An electron and a positive particle of mass 2 around a nucleus of mass 1 in two dimensions: for which nuclear charges is there provably no bound state?

Particle 1, of charge 1 and mass 2, and an electron, particle 2, move in a plane around a nucleus of mass 1, particle 3, whose charge Z > 0 need not be whole. Masses are in units of the electron's. The distances of 1 and 2 from the nucleus are a and b, and from each other u. ∇ acts on the coordinates of all three, each scaled by the square root of its mass, and the centre of mass is at rest. E is the bottom of the spectrum. In units of 1/Z bohr and Z² hartree, with λ = 1/Z,
  H = −∇²/2 + V, with V = 1/a − 1/b − λ/u.
With electron 2 in its lowest orbital and particle 1 far away, the energy is E₀ = −1, so E ≤ E₀. The electron can also leave with particle 1, with energy −4λ²/3, which is below E₀ once λ > 0.867 (rounded up). The task is to prove that E = E₀, so that nothing lies below this threshold, for as large a λ as possible, and without a basis set. A bisection with variational calculations finds E < E₀ down to λ = 0.81 (computed), so no proof can reach that.

The configurations are |a − b| ≤ u ≤ a + b. The cosines of the triangle's angles at 1, 2 and 3 are c₁ = (a² + u² − b²)/(2au), c₂ = (b² + u² − a²)/(2bu) and c = (a² + b² − u²)/(2ab). It is enough to use functions of a, b and u. With Δ = ∇²,
  |∇a|² = 3/2, |∇b|² = 2, |∇u|² = 3/2, ∇a·∇b = c, ∇a·∇u = c₁/2, ∇b·∇u = c₂, Δa = 3/(2a), Δb = 2/b, Δu = 3/(2u).

The local energy of φ = exp(−S₀ − S) is
  W = Hφ/φ = V + Δ(S₀ + S)/2 − |∇(S₀ + S)|²/2.
For any state ψ, integration by parts gives ⟨ψ|H − W|ψ⟩ = ∫|∇ψ − ψ∇φ/φ|²/2 ≥ 0, so E ≥ inf W (Barta's inequality), and φ need not be normalizable. Here S must be finite inside the region. It may have cusps, but no kink across a surface, which would add a delta function to W. There is nothing to spare far away, so as a → ∞, φ must decay in b exactly as the orbital does, as exp(−b). So fix S₀ = b, and allow only terms in S that do not disturb it. Write
  u(W − E₀) = M − λ,
where M does not depend on λ. Then E = E₀ whenever λ ≤ inf M. M is concave in the coefficients of S, so optimizing them is a convex problem with one constraint for each configuration, and only a few constraints are active. Adding a multiple of f to S changes M at the rate u(Δf/2 − ∇(S₀ + S)·∇f). It can raise the best bound by at most its coefficient times the sum of these rates, weighted by the active constraints' Lagrange multipliers. Limits are for ε → 0⁺. Where M diverges, the constraint is that its leading coefficient is not negative, and the rates are those of that coefficient. The rates use the printed coefficients. Multipliers and optimized values are only computed. The multipliers add up to 1, apart from those where M diverges, and negligible ones are left out. “Proved” means that M ≥ the bound, with its denominators cleared, was verified rigorously for all configurations by Bernstein subdivision. Proved bounds on M are rounded down, and the final limit on Z is rounded to the safe side.

Start with S = α ln(1 + a) + β ln(1 + u), for which
  M = u/a + 3αu/(4a(1 + a)) − αuc/(1 + a) − αβuc₁/(2(1 + a)(1 + u)) − 3(α² + α)u/(4(1 + a)²) + 3β/(4(1 + u)) − βuc₂/(1 + u) − 3(β² + β)u/(4(1 + u)²).
With β = 0 and α = −0.5, M ≥ 0 is proved, which covers no λ yet.
At the optimum, the active constraints are:
  (1) a = 1/ε, b = 1/ε + 1, u = 1 (both far away, in line on the same side of 3): M → −3β²/16 − 5β/16, multiplier 0.71
  (2) a = 1 + ε, b = 1, u = ε (particles 1 and 2 together): M → 3β/4, multiplier 0.29
Constraint (1) lies on a = 1/ε, b = 1/ε + ℓ, u = ℓ for some ℓ, where
  M → 3β/(4(1 + ℓ)) − βℓ/(1 + ℓ) − 3(β² + β)ℓ/(4(1 + ℓ)²).

Each new term comes from a scan of simple ones, whose constants, like that in the starting S, are sized from a computed bound state of a related system. Every candidate in turn is added, with all the coefficients roughly optimized, and one is picked by how much it narrows the gap to λ = 0.81, with a penalty for a long Δf. The other candidates shown are sampled afterwards, favouring those that gain, but leaving out any that beat it or nearly tie. Pairs of the candidates shown are tried too, though some may be skipped. A pair is kept only if it looks clearly better than those tried that include the term picked and have no tiny coefficient. The search also tries dropping a term that it added earlier, or changing any constant in it. These tries are reported only when they are adopted.

Round 1. About 90 candidates are tried for a term γf, including these:
  f = b²/(1 + a + u), Δf = 8/(1 + a + u) − 3b²/(2a(1 + a + u)²) − 3b²/(2u(1 + a + u)²) − 4b(c + c₂)/(1 + a + u)² + 2b²(3 + c₁)/(1 + a + u)³. It makes εM → −8γ/3 − 76γ²/81 at a = 1/ε, b = 1/ε, u = 2/ε, so γ ≤ 0.
  f = b²/(a + b), Δf = 8/(a + b) − 3b²/(2a(a + b)²) − 2b(5 + 2c)/(a + b)² + b²(7 + 4c)/(a + b)³. It makes εM → −7γ/2 − 51γ²/32 at a = 1/ε, b = 1/ε, u = 2/ε, so γ ≤ 0.
  f = ln(0.5 + a), Δf = 3/(a(1 + 2a)²).
  f = b²/(2 + a + b + u), Δf = 8/(2 + a + b + u) − 3b²/(2a(2 + a + b + u)²) − 3b²/(2u(2 + a + b + u)²) − 2b(5 + 2c + 2c₂)/(2 + a + b + u)² + 2b²(5 + 2c + c₁ + 2c₂)/(2 + a + b + u)³. It makes εM → −7γ/4 − 51γ²/128 at a = 1/ε, b = 1/ε, u = 2/ε, so γ ≤ 0.
  f = ln(5 + a), Δf = 3/(2a(5 + a)) − 3/(2(5 + a)²).
  f = u/(1 + a + b), Δf = 3/(2u(1 + a + b)) − (c₁ + 2c₂)/(1 + a + b)² − 3u/(2a(1 + a + b)²) − 2u/(b(1 + a + b)²) + u(7 + 4c)/(1 + a + b)³. It makes εM → −γ/4 at a = 1 + ε, b = ε, u = 1, so γ ≤ 0.
  f = b²/(a + b + u), Δf = 8/(a + b + u) − 3b²/(2a(a + b + u)²) − 3b²/(2u(a + b + u)²) − 2b(5 + 2c + 2c₂)/(a + b + u)² + 2b²(5 + 2c + c₁ + 2c₂)/(a + b + u)³. It makes εM → −7γ/4 − 51γ²/128 at a = 1/ε, b = 1/ε, u = 2/ε, so γ ≤ 0.
The rates are left out, because not all their weighted sums are reliable.
With all the coefficients optimized again:
  f | best γ | bound
  b²/(1 + a + u) | −0.28 | 0.42
  b²/(a + b) | −0.22 | 0.13
  ln(0.5 + a) | no gain (meaning under about 1% of what is left to gain)
  b²/(2 + a + b + u) | −0.38 | 0.24
  ln(5 + a) | no gain
  u/(1 + a + b) | no gain
  b²/(a + b + u) | −0.37 | 0.24
Keep b²/(1 + a + u), so that S = α ln(1 + a) + β ln(1 + u) + γb²/(1 + a + u).
With γ = −0.28, β = 0.6 and α = 0.6, M ≥ 0.41 is proved, which covers λ ≤ 0.41.
At the optimum, the active constraints are:
  (1) a = 2.1, b = 2.19, u = 0.35 (9° apart as seen from 3): multiplier 0.79
  (2) a = 8, b = ε, u = 8 + ε (particle 2 at 3, in line on opposite sides of 3): M → −2α²/27 − 4αβ/81 − 2β²/27 + 97α/108 − 95β/108 + 32γ/17 + 1, multiplier 0.16
  (3) a = 8 + ε, b = ε, u = 8 (particle 2 at 3, in line on the same side of 3): M → −2α²/27 − 4αβ/81 − 2β²/27 − 95α/108 + 97β/108 + 32γ/17 + 1, multiplier 0.05
Constraint (2) lies on a = ℓ, b = ε, u = ε + ℓ for some ℓ, where
  M → 1 + 4γℓ/(1 + 2ℓ) + 3(α + β)/(4(1 + ℓ)) + (α − β)ℓ/(1 + ℓ) − (8β² + 9α + 9β)ℓ/(12(1 + ℓ)²) − 3ℓ(α/(1 + ℓ) + β/(3(1 + ℓ)))²/4.

Round 2. About 90 candidates are tried for a term δf, including these:
  f = u²/(1 + a + b)², Δf = 6/(1 + a + b)² − 3u²/(a(1 + a + b)³) − 4u²/(b(1 + a + b)³) − 4u(c₁ + 2c₂)/(1 + a + b)³ + 3u²(7 + 4c)/(1 + a + b)⁴. It makes εM → −δ/4 at a = 1 + ε, b = ε, u = 1, so δ ≤ 0.
  f = b³/(a + b)², Δf = 18b/(a + b)² − 3b³/(a(a + b)³) − 4b²(7 + 3c)/(a + b)³ + 3b³(7 + 4c)/(a + b)⁴.
  f = b²/(a + b + u).
  f = (a² + b² − u²)/(10 + a + b)³, Δf = 8/(10 + a + b)³ − 9(a² + b² − u²)/(2a(10 + a + b)⁴) − 6(a² + b² − u²)/(b(10 + a + b)⁴) − 6a(3 + 2c)/(10 + a + b)⁴ − 12b(2 + c)/(10 + a + b)⁴ + 6u(c₁ + 2c₂)/(10 + a + b)⁴ + 6(7 + 4c)(a² + b² − u²)/(10 + a + b)⁵.
  f = ab(a² + b² − u²)/(3 + a + b)⁴.
With all the coefficients optimized again:
  f | rates at (1), (2), (3) | weighted sum | best δ | bound
  u²/(1 + a + b)² | 0.030, −∞, −∞ | −∞ | −0.17 | 0.51
  b³/(a + b)² | −0.13, 0, 0 | −0.10 | −0.34 | 0.44
  b²/(a + b + u) | −0.33, 2, 2 | 0.16 | 0.59 | 0.43
  (a² + b² − u²)/(10 + a + b)³ | −0.00085, 0.057, −0.053 | 0.0058 | no gain
  ab(a² + b² − u²)/(3 + a + b)⁴ | −0.0053, −0.21, 0.21 | −0.027 | no gain
Keep u²/(1 + a + b)², so that S = α ln(1 + a) + β ln(1 + u) + γb²/(1 + a + u) + δu²/(1 + a + b)².
With δ = −0.2, γ = −0.34, β = 0.7 and α = −0.08, M ≥ 0.49 is proved, which covers λ ≤ 0.49.
At the optimum, the active constraints are:
  (1) a = 2, b = 2.1, u = 0.32 (9° apart as seen from 3): multiplier 0.7
  (2) a = 4.24, b = 0.48, u = 4.36 (101° apart as seen from 3): multiplier 0.3

Round 3. About 90 candidates are tried for a term ηf, including these:
  f = b²/(a + b).
  f = ln(0.5 + u), Δf = 3/(u(1 + 2u)²).
  f = b²u/(1 + a + b)², Δf = 3b²/(2u(1 + a + b)²) + 8u/(1 + a + b)² + 4bc₂/(1 + a + b)² − 3b²u/(a(1 + a + b)³) − 2b²(c₁ + 2c₂)/(1 + a + b)³ − 4bu(5 + 2c)/(1 + a + b)³ + 3b²u(7 + 4c)/(1 + a + b)⁴.
  f = 1/(10 + a + b), Δf = −3/(2a(10 + a + b)²) − 2/(b(10 + a + b)²) + (7 + 4c)/(10 + a + b)³.
  f = (a² + b² − u²)/(1 + a + b)², Δf = (8ab − 12a³ − a²b − 4ab² + 12au² − 9b³ + 9bu² − 6a⁴ − 9a²b² − 3b⁴ − 3b²u² + 6u⁴)/(ab(1 + a + b)⁴).
With all the coefficients optimized again:
  f | rates at (1), (2) | weighted sum | best η | bound
  b²/(a + b) | −0.20, 1.6 | 0.34 | 0.16 | 0.53
  ln(0.5 + u) | 0.091, −0.37 | −0.047 | no gain
  b²u/(1 + a + b)² | 0.068, 0.88 | 0.31 | 0.16 | 0.54
  1/(10 + a + b) | 0.0027, −0.0028 | 0.0011 | no gain
  (a² + b² − u²)/(1 + a + b)² | −0.042, 0.62 | 0.16 | 0.25 | 0.53
Keep b²u/(1 + a + b)², so that S = α ln(1 + a) + β ln(1 + u) + γb²/(1 + a + u) + δu²/(1 + a + b)² + ηb²u/(1 + a + b)².
With η = 0.16, δ = −0.2, γ = −0.4, β = 0.73 and α = −0.08, M ≥ 0.53 is proved, which covers λ ≤ 0.53.
The search went further, but those steps are left out, as each gained little or was not proved.

In all, S = −0.08 ln(1 + a) + 0.73 ln(1 + u) − 0.4b²/(1 + a + u) − 0.2u²/(1 + a + b)² + 0.16b²u/(1 + a + b)²
proves that no such state lies below the threshold if Z ≥ 1.89.